The critical coupling of a confined well in two dimensions

(a) A particle in two dimensions is kept in r < 1, with ψ = 0 at r = 1. It has H = p² − λv, with ħ = 1 and v = 1/r + 1. Enclose the coupling λ₁ above which it has a negative level.
(b) As in (a), with v = 1/r + 2.
(c) As in (a), with v = 1/r + 3.

Bounds are rounded outwards (lower ones down, upper ones up), and β is rounded up. Gaps and percentages come from the rounded numbers as printed.

(a) The lowest state f is radial. Here ∇²f = f″ + f′/r, with weight r. The wall sets f(1) = 0. Let G invert f ↦ −∇²f; here Grⁿ = (1 − rⁿ⁺²)/((n + 2)²). Then 1/λ₁ is the top eigenvalue of the positive Birman–Schwinger operator K = Gv. The trace of K is (Gv)(0) = 1 + 1/4 = 5/4, so λ₁ ≥ 4/5 = 0.8.

For f > 0 and g = Kf, −∇²g = vf, so Barta's inequality and the Rayleigh quotient of g give inf f/g ≤ λ₁ ≤ ∫vfg/∫vg². Integrals use ∫rⁿ = 1/(n + 2) with the weight.

With f = 1, vf = 1/r + 1 and g = (1/4)h, where h = 5 − 4r − r².
  (1 − r)(5 + r)(f/g − 4/5) = 16r/5 + 4r²/5 ≥ 0
  ∫vfh = 5 + 1/2 − 5/3 − 1/4 = 43/12
  ∫vh² = 25 − 15/2 − 34/3 + 7/2 + 9/5 + 1/6 = 349/30
So λ₁ ≥ 4/5 = 0.8 and λ₁ ≤ 4·(43/12)/(349/30) = 430/349 < 1.2321.

With f = 5 − 4r − r², vf = 5/r + 1 − 5r − r² and g = (1/144)h, where h = 667 − 720r − 36r² + 80r³ + 9r⁴.
  (667 − 53r − 89r² − 9r³)(f/g − 43/40) = 119/40 + 8039r/40 + 3827r²/40 + 387r³/40 ≥ 0
  ∫vfh = 3335 − 2933/2 − 4235/3 + 3297/4 + 205 − 355/6 − 125/7 − 9/8 = 236533/168
  ∫vh² = 444889 − 515591/2 − 163368 + 157234 + 56662/5 − 20103 − 12968/7 + 899 + 169 + 81/10 = 1199887/7
So λ₁ ≥ 43/40 = 1.075 and λ₁ ≤ 144·(236533/168)/(1199887/7) < 1.1828.

By the trace, K's other eigenvalues are at most 5/4 − 1199887/1419198 ≤ 0.41 = β. This f has ∫vf² = 25 − 15/2 − 34/3 + 7/2 + 9/5 + 1/6 = 349/30, and Temple's inequality for K gives λ₁ ≥ (∫vfg − β∫vf²)/(∫vg² − β∫vfg) = (236533/24192 − 0.41·(349/30))/(1199887/145152 − 0.41·(236533/24192)) > 1.1761.

So 1.1761 ≤ λ₁ ≤ 1.1828, a gap of 0.57% of λ₁ itself. Numerically (uncertified) λ₁ ≈ 1.18112. On the same scale the lower bounds 0.8000, 0.8000, 1.0750 and 1.1761 miss it by 32%, 32%, 9.0% and 0.43%, and the upper bounds 1.2321 and 1.1828 by 4.3% and 0.14%.

(b) The trace of K is (Gv)(0) = 1 + 1/2 = 3/2, so λ₁ ≥ 2/3 > 0.6666.

With f = 1, vf = 1/r + 2 and g = (1/2)h, where h = 3 − 2r − r².
  (1 − r)(3 + r)(f/g − 2/3) = 4r/3 + 2r²/3 ≥ 0
  ∫vfh = 3 + 2 − 5/3 − 1/2 = 17/6
  ∫vh² = 9 + 3 − 26/3 + 9/5 + 1/3 = 82/15
So λ₁ ≥ 2/3 > 0.6666 and λ₁ ≤ 2·(17/6)/(82/15) = 85/82 < 1.0366.

With f = 3 − 2r − r², vf = 3/r + 4 − 5r − 2r² and g = (1/72)h, where h = 239 − 216r − 72r² + 40r³ + 9r⁴.
  (239 + 23r − 49r² − 9r³)(f/g − 9/10) = 9/10 + 513r/10 + 441r²/10 + 81r³/10 ≥ 0
  ∫vfh = 717 + 154 − 2275/3 + 217/2 + 979/5 − 10/3 − 125/7 − 9/4 = 165281/420
  ∫vh² = 57121 + 5497 − 64752 + 18676 + 92654/5 − 4206 − 18992/7 + 166 + 169 + 81/5 = 199534/7
So λ₁ ≥ 9/10 = 0.9 and λ₁ ≤ 72·(165281/420)/(199534/7) < 0.9941.

By the trace, K's other eigenvalues are at most 3/2 − 498835/495843 ≤ 0.5 = β. This f has ∫vf² = 9 + 3 − 26/3 + 9/5 + 1/3 = 82/15, and Temple's inequality for K gives λ₁ ≥ (∫vfg − β∫vf²)/(∫vg² − β∫vfg) = (165281/30240 − 0.5·(82/15))/(99767/18144 − 0.5·(165281/30240)) > 0.9878.

So 0.9878 ≤ λ₁ ≤ 0.9941, a gap of 0.63% of λ₁ itself. Numerically (uncertified) λ₁ ≈ 0.99251. On the same scale the lower bounds 0.6666, 0.6666, 0.9000 and 0.9878 miss it by 33%, 33%, 9.3% and 0.47%, and the upper bounds 1.0366 and 0.9941 by 4.4% and 0.16%.

(c) The trace of K is (Gv)(0) = 1 + 3/4 = 7/4, so λ₁ ≥ 4/7 > 0.5714.

With f = 1, vf = 1/r + 3 and g = (1/4)h, where h = 7 − 4r − 3r².
  (1 − r)(7 + 3r)(f/g − 4/7) = 16r/7 + 12r²/7 ≥ 0
  ∫vfh = 7 + 17/2 − 5 − 9/4 = 33/4
  ∫vh² = 49 + 91/2 − 194/3 − 27/2 + 81/5 + 9/2 = 1111/30
So λ₁ ≥ 4/7 > 0.5714 and λ₁ ≤ 4·(33/4)/(1111/30) = 90/101 < 0.8911.

With f = 7 − 4r − 3r², vf = 7/r + 17 − 15r − 9r² and g = (1/48)h, where h = 433 − 336r − 204r² + 80r³ + 27r⁴.
  (433 + 97r − 107r² − 27r³)(f/g − 31/40) = 17/40 + 2753r/40 + 3317r²/40 + 837r³/40 ≥ 0
  ∫vfh = 3031 + 5009/2 − 4545 − 1765/4 + 7633/5 + 365/2 − 1125/7 − 243/8 = 578833/280
  ∫vh² = 187489 + 271491/2 − 312232 + 3766 + 630342/5 − 2845 − 22424 − 1191 + 1521 + 2187/10 = 580583/5
So λ₁ ≥ 31/40 = 0.775 and λ₁ ≤ 48·(578833/280)/(580583/5) < 0.8546.

By the trace, K's other eigenvalues are at most 7/4 − 4064081/3472998 ≤ 0.58 = β. This f has ∫vf² = 49 + 91/2 − 194/3 − 27/2 + 81/5 + 9/2 = 1111/30, and Temple's inequality for K gives λ₁ ≥ (∫vfg − β∫vf²)/(∫vg² − β∫vfg) = (578833/13440 − 0.58·(1111/30))/(580583/11520 − 0.58·(578833/13440)) > 0.8493.

So 0.8493 ≤ λ₁ ≤ 0.8546, a gap of 0.62% of λ₁ itself. Numerically (uncertified) λ₁ ≈ 0.85327. On the same scale the lower bounds 0.5714, 0.5714, 0.7750 and 0.8493 miss it by 33%, 33%, 9.2% and 0.47%, and the upper bounds 0.8911 and 0.8546 by 4.4% and 0.16%.